A wire network of nine cells at flux 1/3 per square

· 1 2 3 ·
4 4 5 3 ·
6 7 5 8 9
6 6 · · ·

Equal digits mark the unit squares of one cell, and thin wires follow the cells' outlines. With f = 1/3 flux quanta per square, bound the lowest eigenvalue λ of (−i d/ds − a)², where a is the vector potential along a wire and junctions are Kirchhoff. In a superconductor, λ sets the Little–Parks shift of Tc.

Bounds are rounded outwards (lower ones down, upper ones up). Percentages come from the printed bounds.

From the picture's lower left corner, the junctions are at A(2, 4), B(3, 4), C(1, 3), D(2, 3), E(3, 3), F(0, 2), G(1, 2), H(2, 2), I(3, 2), J(4, 2), K(2, 1), L(3, 1), M(4, 1). A ring of length P whose flux is δ from an integer costs at least (2πδ/P)². Share out each wire's kinetic energy among rings:

cells enclosed | wires | P | flux | level | share | share×level ≥
1 | AC AD CD | 4 | 1/3 | π²/36 | 1/6 | 0.0456
2 | AB AD BE DE | 4 | 1/3 | π²/36 | 1/6 | 0.0456
3 | BE BJ EI IJ | 6 | 2/3 | π²/81 | 1/3 | 0.0406
4 | CD CF DH FG GH | 6 | 2/3 | π²/81 | 1/6 | 0.0203
5 | DE DH EI HK IL KL | 6 | 2/3 | π²/81 | 1/6 | 0.0203
7 | GH GK HK | 4 | 1/3 | π²/36 | 1/6 | 0.0456
8 | IJ IL JM LM | 4 | 1/3 | π²/36 | 1/6 | 0.0456
9 | JM JM′ | 4 | 1/3 | π²/36 | 1/6 | 0.0456
4, 6 | CD CF DH FK GH GK | 12 | 5/3 | π²/324 | 1/6 | 0.0050
6, 7 | FG FK GH HK | 8 | 4/3 | π²/144 | 1/2 | 0.0342
4, 5, 7 | CD CF DE EI FG GK IL KL | 10 | 5/3 | π²/225 | 1/3 | 0.0146
4, 5, 6, 7 | CD CF DE EI FK IL KL | 12 | 8/3 | π²/324 | 1/6 | 0.0050
2, 3, 5, 8, 9 | AB AD BJ DH HK JM′ KL LM | 12 | 7/3 | π²/324 | 1/6 | 0.0050
1, 2, 3, 4, 5, 6, 7, 8 | AB AC BJ CF FK JM KL LM | 16 | 13/3 | π²/576 | 1/6 | 0.0028

No wire's shares may exceed 1 in all, and each wire collects share×level from every ring through it. The phase θ is for later.

wire | cells beside it | ℓ | θ = 2πf∫x dy | share used | cost per probability
AB | 2 | 1 | 0 | 1/2 | 0.0456 + 0.0050 + 0.0028 = 0.0534
AC | 1 | 2 | −2π/3 | 1/3 | 0.0456 + 0.0028 = 0.0484
AD | 1, 2 | 1 | −4π/3 | 1/2 | 0.0456 + 0.0456 + 0.0050 = 0.0962
BE | 2, 3 | 1 | −2π | 1/2 | 0.0456 + 0.0406 = 0.0862
BJ | 3 | 3 | −16π/3 | 2/3 | 0.0406 + 0.0050 + 0.0028 = 0.0484
CD | 1, 4 | 1 | 0 | 1 | 0.0456 + 0.0203 + 0.0050 + 0.0146 + 0.0050 = 0.0905
CF | 4 | 2 | 0 | 1 | 0.0203 + 0.0050 + 0.0146 + 0.0050 + 0.0028 = 0.0477
DE | 2, 5 | 1 | 0 | 5/6 | 0.0456 + 0.0203 + 0.0146 + 0.0050 = 0.0855
DH | 4, 5 | 1 | −4π/3 | 2/3 | 0.0203 + 0.0203 + 0.0050 + 0.0050 = 0.0506
EI | 3, 5 | 1 | −2π | 1 | 0.0406 + 0.0203 + 0.0146 + 0.0050 = 0.0805
FG | 4, 6 | 1 | 0 | 1 | 0.0203 + 0.0342 + 0.0146 = 0.0691
FK | 6 | 5 | 4π/3 | 1 | 0.0050 + 0.0342 + 0.0050 + 0.0028 = 0.0470
GH | 4, 7 | 1 | 0 | 1 | 0.0203 + 0.0456 + 0.0050 + 0.0342 = 0.1051
GK | 6, 7 | 2 | −2π/3 | 2/3 | 0.0456 + 0.0050 + 0.0146 = 0.0652
HK | 5, 7 | 1 | −4π/3 | 1 | 0.0203 + 0.0456 + 0.0342 + 0.0050 = 0.1051
IJ | 3, 8 | 1 | 0 | 1/2 | 0.0406 + 0.0456 = 0.0862
IL | 5, 8 | 1 | −2π | 5/6 | 0.0203 + 0.0456 + 0.0146 + 0.0050 = 0.0855
JM | 8, 9 | 1 | −8π/3 | 1/2 | 0.0456 + 0.0456 + 0.0028 = 0.0940
JM′ | 9 | 3 | −10π/3 | 1/3 | 0.0456 + 0.0050 = 0.0506
KL | 5 | 1 | 0 | 1 | 0.0203 + 0.0146 + 0.0050 + 0.0050 + 0.0028 = 0.0477
LM | 8 | 1 | 0 | 1/2 | 0.0456 + 0.0050 + 0.0028 = 0.0534

The cheapest wire bounds the whole, so λ ≥ 0.0470, set by FK. From above, London's trial state has constant modulus. If its phase winds (0, 0, 1, 1, 1, 1, 0, 0, 0) times around the cells, its loop currents 2πj obey Kirchhoff's equations, with lengths as resistances and winding − flux as the source:

4j₁ − j₂ − j₄ = −1/3
−j₁ + 4j₂ − j₃ − j₅ = −1/3
−j₂ + 6j₃ − j₅ − j₈ = 1 − 2/3
−j₁ + 6j₄ − j₅ − j₆ − j₇ = 1 − 2/3
−j₂ − j₃ − j₄ + 6j₅ − j₇ − j₈ = 1 − 2/3
−j₄ + 8j₆ − 2j₇ = 1 − 1
−j₄ − j₅ − 2j₆ + 4j₇ = −1/3
−j₃ − j₅ + 4j₈ − j₉ = −1/3
−j₈ + 4j₉ = −1/3

Thus j ≈ (−0.1015, −0.0979, 0.0256, 0.0252, 0.0175, −0.0172, −0.0812, −0.0996, −0.1082), and Σj×(right side) ≈ 0.1856. Times 4π², over the total length 32, this gives λ ≤ 0.2290. The windings (0, 0, 1, 1, 1, 1, 0, 0, 1) give the next-lowest value, 0.2940.

Solving on each wire gives an exact count. The levels below k² number Σ⌊kℓ/π⌋ plus the negative pivots of the Hermitian matrix with diagonal Σ cot kℓ and off-diagonals −Σexp(iθ)/sin kℓ.

Here every kℓ is below π, so only the pivots count.

k | pivots, A to M | count
0.3757 | 6.14, 4.34, 4.23, 7.21, 5.16, 2.68, 3.37, 4.30, 6.12, 4.51, 1.64, 1.44, 0.048 | 0
0.3758 | 6.14, 4.33, 4.23, 7.21, 5.16, 2.68, 3.37, 4.29, 6.12, 4.50, 1.64, 1.42, −0.0026 | 1

The count gives 0.141150 ≤ λ ≤ 0.141226. The rings reach 33% of that upper bound, and London's exceeds it by 62%.

The three methods at this and other fields:

flux f | rings' bound, best shares | λ | London's bound | windings
1/12 | 0.0399 | 0.0909 to 0.0910 | 0.105 | (0, 0, 0, 0, 0, 0, 0, 0, 0)
1/6 | 0.0824 | 0.159 to 0.160 | 0.188 | (0, 0, 0, 0, 1, 1, 0, 0, 0)
1/4 | 0.0778 | 0.145 to 0.146 | 0.251 | (0, 0, 1, 1, 1, 1, 0, 0, 0)
1/3 | 0.0504 | 0.141150 to 0.141226 | 0.229 | (0, 0, 1, 1, 1, 1, 0, 0, 0)
5/12 | 0.0608 | 0.184 to 0.185 | 0.353 | (1, 0, 1, 1, 1, 1, 0, 0, 1)
1/2 | 0.0963 | 0.166 to 0.167 | 0.338 | (0, 1, 1, 1, 1, 1, 1, 0, 1)